Twelve neutrons in the 0k17/2 shell with a Gaussian force: bounds on the lowest I = 2 level

Twelve neutrons occupy one j = 17/2 orbit, a finite basis of 18 states. In MeV,
H = −2 n₀ − 1.55 n₂ − 0.92 n₄ − 0.47 n₆ − 0.19 n₈ + 0.02 n₁₀ + 0.22 n₁₂ + 0.48 n₁₄ + n₁₆,
where n_J counts the pairs of angular momentum J = 0, 2, …, 16. The pair energies come, scaled and rounded, from an attraction ∝ exp(−r²/μ²) in even partial waves, and a repulsion half as strong in odd ones, with μ = 1.5 in units of the oscillator length. Bound E, the lowest of the 16 levels with total spin I = 2.

Bounds are rounded outwards (lower ones down, upper ones up), and the certificate's collected terms down. Gaps and percentages come from the printed numbers.

⟨H⟩ depends only on the mean n_J ≥ 0, so minimizing it under any conditions that every state obeys bounds E from below. There are 12·11/2 = 66 pairs, so E ≥ 66·(−2) = −132. Written as a sum over pairs, I² fixes X = 6 n₂ + 20 n₄ + 42 n₆ + 72 n₈ + 110 n₁₀ + 156 n₁₂ + 210 n₁₄ + 272 n₁₆ at I(I + 1) + 12·10·j(j + 1) = 6 + 9690 = 9696. These sum rules give −25.06, at n₀ = 516/17 and n₁₆ = 606/17.

The square of the rank-k multipole operator (k = 2, …, 17) can't be negative. Recoupled into pairs, it is G_k = 12 + 2 Σ R_k(J) n_J ≥ 0, with R_k(J) = −18{17/2 17/2 J; 17/2 17/2 k} (a 6j symbol). The six holes form pairs too. In a channel of w = 2J + 1 states, reordering the operators counts h_J = n_J + w(1 − 2·12/18) ≥ 0 of them, so n₀ ≥ 1/3, n₂ ≥ 5/3, n₄ ≥ 3, n₆ ≥ 13/3, n₈ ≥ 17/3, n₁₀ ≥ 7, n₁₂ ≥ 25/3, n₁₄ ≥ 29/3 and n₁₆ ≥ 11. With v particles unpaired (the seniority), the quasi-spin Casimir gives n₀ = (12 − v)(8 − v)/36. The levels divide into 1 with v = 2, 4 with v = 4 and 11 with v = 6, so n₀ ≤ 5/3.

Of these 26 inequalities the minimum violates 16. Each step imposes the violated one that raises the bound most. Only the closest runners-up are named, and bounds come from the unrounded minima.
1. G₁₇ ≈ 12 − 2 n₀ − 1.4316 n₂ − 0.6507 n₄ − 0.1839 n₆ − 0.0311 n₈ − 0.003 n₁₀ − 0.0001 n₁₂ − 3×10⁻⁶ n₁₄ − 2×10⁻⁸ n₁₆ is −48.7 there. Imposing G₁₇ ≥ 0 gives E ≥ 2.66, at n₄ ≈ 16.81, n₆ ≈ 5.78 and n₁₄ ≈ 43.42. In its place, G₃ (which was −64) would give −1.23, G₇ (which was −65) would give −9.64 and n₀ ≤ 5/3 would give −13.80.
2. Imposing n₁₆ ≥ 11 gives E ≥ 5.07, at n₄ ≈ 15.12, n₆ ≈ 11.74, n₁₄ ≈ 28.14 and n₁₆ = 11. In its place, G₃ (which was −34) would give 2.99, n₁₀ ≥ 7 would give 2.85 and n₈ ≥ 17/3 would give 2.78.
3. Imposing n₁₀ ≥ 7 gives E ≥ 5.26, at n₄ ≈ 16.81, n₆ ≈ 5.67, n₁₀ = 7, n₁₄ ≈ 25.52 and n₁₆ = 11. In its place, n₈ ≥ 17/3 would give 5.19.
4. Imposing n₈ ≥ 17/3 gives E ≥ 5.39, at n₀ ≈ 0.220, n₄ ≈ 17.46, n₈ = 17/3, n₁₀ = 7, n₁₄ ≈ 24.65 and n₁₆ = 11. In its place, G₃ (which was −18) would give 5.35.
5. G₃ = 12 − (9044 n₀ + 7091 n₂ + 3241 n₄ − 994 n₆ − 3766 n₈ − 3595 n₁₀ − 329 n₁₂ + 3640 n₁₄ + 1904 n₁₆)/4522 is −15.1 there. Imposing G₃ ≥ 0 gives E ≥ 5.46, at n₀ ≈ 3.50, n₄ ≈ 7.37, n₈ = 17/3, n₁₀ = 7, n₁₂ ≈ 22.74, n₁₄ ≈ 8.72 and n₁₆ = 11. In its place, G₈ (which was −22) would give 5.41.
6. G₁₁ ≈ 12 − 2 n₀ + 0.9118 n₂ − 0.565 n₄ + 0.3878 n₆ − 0.3473 n₈ + 0.4639 n₁₀ − 0.6766 n₁₂ − 0.2446 n₁₄ − 0.0104 n₁₆ is −15.5 there. Imposing G₁₁ ≥ 0 gives E ≥ 5.50, at n₀ ≈ 2.11, n₂ ≈ 4.54, n₆ ≈ 5.86, n₈ = 17/3, n₁₀ = 7, n₁₂ ≈ 18.69, n₁₄ ≈ 11.13 and n₁₆ = 11. In its place, n₀ ≤ 5/3 would give 5.49.
7. G₁₂ ≈ 12 + 2 n₀ − 1.0065 n₂ + 0.7724 n₄ − 0.6705 n₆ + 0.5802 n₈ − 0.3031 n₁₀ − 0.5584 n₁₂ − 0.0918 n₁₄ − 0.0025 n₁₆ is −2.6 there. Imposing G₁₂ ≥ 0 gives E ≥ 5.51, at n₀ ≈ 2.69, n₂ ≈ 3.67, n₆ ≈ 6.38, n₈ = 17/3, n₁₀ ≈ 7.97, n₁₂ ≈ 16.34, n₁₄ ≈ 12.29 and n₁₆ = 11. In its place, n₄ ≥ 3 would give 5.51.
8. Imposing n₄ ≥ 3 gives E ≥ 5.54, at n₀ ≈ 1.30, n₂ ≈ 4.79, n₄ = 3, n₆ ≈ 2.18, n₈ = 17/3, n₁₀ ≈ 8.96, n₁₂ ≈ 18.23, n₁₄ ≈ 10.89 and n₁₆ = 11. In its place, n₀ ≤ 5/3 would give 5.54.
9. G₅ ≈ 12 − 2 n₀ − 0.983 n₂ + 0.4206 n₄ + 0.8345 n₆ + 0.0042 n₈ − 0.7209 n₁₀ − 0.0181 n₁₂ + 0.707 n₁₄ − 0.9303 n₁₆ is −1.5 there. Imposing G₅ ≥ 0 gives E ≥ 5.63, at n₀ ≈ 4.22, n₂ ≈ 0.358, n₄ = 3, n₆ ≈ 4.80, n₈ = 17/3, n₁₀ ≈ 13.86, n₁₂ ≈ 6.37, n₁₄ ≈ 16.74 and n₁₆ = 11. In its place, n₆ ≥ 13/3 would give 5.61.
10. Imposing n₀ ≤ 5/3 gives E ≥ 5.70, at n₀ = 5/3, n₂ ≈ 4.37, n₄ = 3, n₈ ≈ 11.81, n₁₀ ≈ 8.53, n₁₂ ≈ 10.24, n₁₄ ≈ 15.39 and n₁₆ = 11. In its place, G₁₅ (which was −3.6) would give 5.66.
11. Imposing n₆ ≥ 13/3 gives E ≥ 5.90, at n₀ = 5/3, n₂ ≈ 3.85, n₄ = 3, n₆ = 13/3, n₈ = 17/3, n₁₀ ≈ 8.07, n₁₂ ≈ 16.53, n₁₄ ≈ 10.77 and n₁₆ ≈ 12.12. In its place, G₇ (which was −0.49) would give 5.71.
Now all 26 hold, and G₁₇, n₁₆ ≥ 11, n₁₀ ≥ 7 and G₁₂ are no longer tight. For a certificate, subtract the conditions with rounded multipliers, collect terms, and give all 66 pairs the lowest coefficient:
H ≥ H − 0.0647 h₈ − 0.2913 G₃ − 0.02322 G₁₁ − 0.1977 h₄ − 0.07198 G₅ − 0.133 (5/3 − n₀) − 0.1383 h₆ − 0.008397 (X − 9696)
≥ 78.1166 − 1.0940 n₀ − 1.0941 n₂ − 1.0941 n₄ − 1.0941 n₆ − 1.0942 n₈ − 1.0942 n₁₀ − 1.0942 n₁₂ − 1.0941 n₁₄ − 1.0942 n₁₆
≥ 78.1166 − 66·1.0942 ≥ 5.89. The unrounded certificate, which isn't printed, proves the stronger 5.90.
Leaving out one group at a time, the linear program falls to 2.49 without the odd-rank G_k, to 5.40 without the hole pairs and to 5.82 without seniority, and can spare the even-rank G_k.

Trial states in this sector bound E from above. The one of seniority 2, with n_J ≈ 1.67, 2.88, 4.12, 5.72, 7.16, 8.50, 9.92, 11.71, 14.34, gives E ≤ 6.69. One of greatest G₂, with n_J ≈ 1.08, 2.53, 5.46, 6.13, 7.72, 7.94, 8.49, 11.12, 15.54, gives E ≤ 7.45. The best I = 2 vector in 664 determinants (70 ms), with n_J ≈ 1.60, 3.08, 3.83, 5.39, 7.13, 8.76, 10.34, 12.14, 13.74, gives E ≤ 6.63. The best vector's excess of 0.74 MeV over 5.89 comes from the certificate's terms (multiplier times value in the unrounded state), led by 0.1977·0.828 for h₄ (22%), 0.2913·0.504 for G₃ (20%), 0.1383·1.05 for h₆ (20%), 0.0647·1.47 for h₈ (13%) and 0.07198·1.20 for G₅ (12%). The other 13% is rounding and smaller terms.

For O of the form a†a†a† (T1) or a†a†a (T2), the three-body terms of O†O + OO† ≥ 0 cancel, which leaves 46 matrix conditions on the n_J, of size ≤ 9. Step 11 violates 22, above all T2 at rank 7/2. That one implies −26 n₀ − 31 n₂ + 29 n₄ + 33 n₆ + 61 n₈ + 3 n₁₀ − 30 n₁₂ + 33 n₁₄ − 37 n₁₆ ≥ 0, where step 11 has −152, and this cut alone gives 5.96. With all 46, a minimum (uncertified) has n_J ≈ 1.67, 3.46, 3.01, 4.35, 6.69, 9.51, 12.31, 13.17, 11.83.
conditions | E ≥ | gap | time
sum rules | −25.06 | 727% | <1 ms
linear program | 5.90 | 17% | 3 ms
+ T1 | 5.90 | 17% | 40 ms
+ T2 | 6.26 | 8.5% | 0.1 s
Gaps to the upper bound are shares of the 4.36 MeV of binding below 10.99, the mean energy of all states. So 6.26 ≤ E ≤ 6.63 MeV, with the lower bound from the T2 row, whose own certificate isn't printed.

Adding ⟨H⟩ ≤ 6.63 and extremizing each n_J encloses its mean in the true lowest state.
J | linear program | + T1, T2
0 | 0.33 to 1.67 | 0.84 to 1.67
2 | 2.16 to 5.67 | 2.59 to 4.19
4 | 3.00 to 6.53 | 3.00 to 4.51
6 | 4.33 to 8.63 | 4.33 to 6.34
8 | 5.66 to 10.42 | 5.66 to 8.63
10 | 7.00 to 13.13 | 8.02 to 10.69
12 | 8.33 to 18.06 | 8.86 to 14.54
14 | 9.66 to 16.79 | 11.07 to 15.01
16 | 11.00 to 16.10 | 11.00 to 14.56
An average state has n₀ = 22/51, so the lowest one has at least 1.9 times as many J = 0 pairs.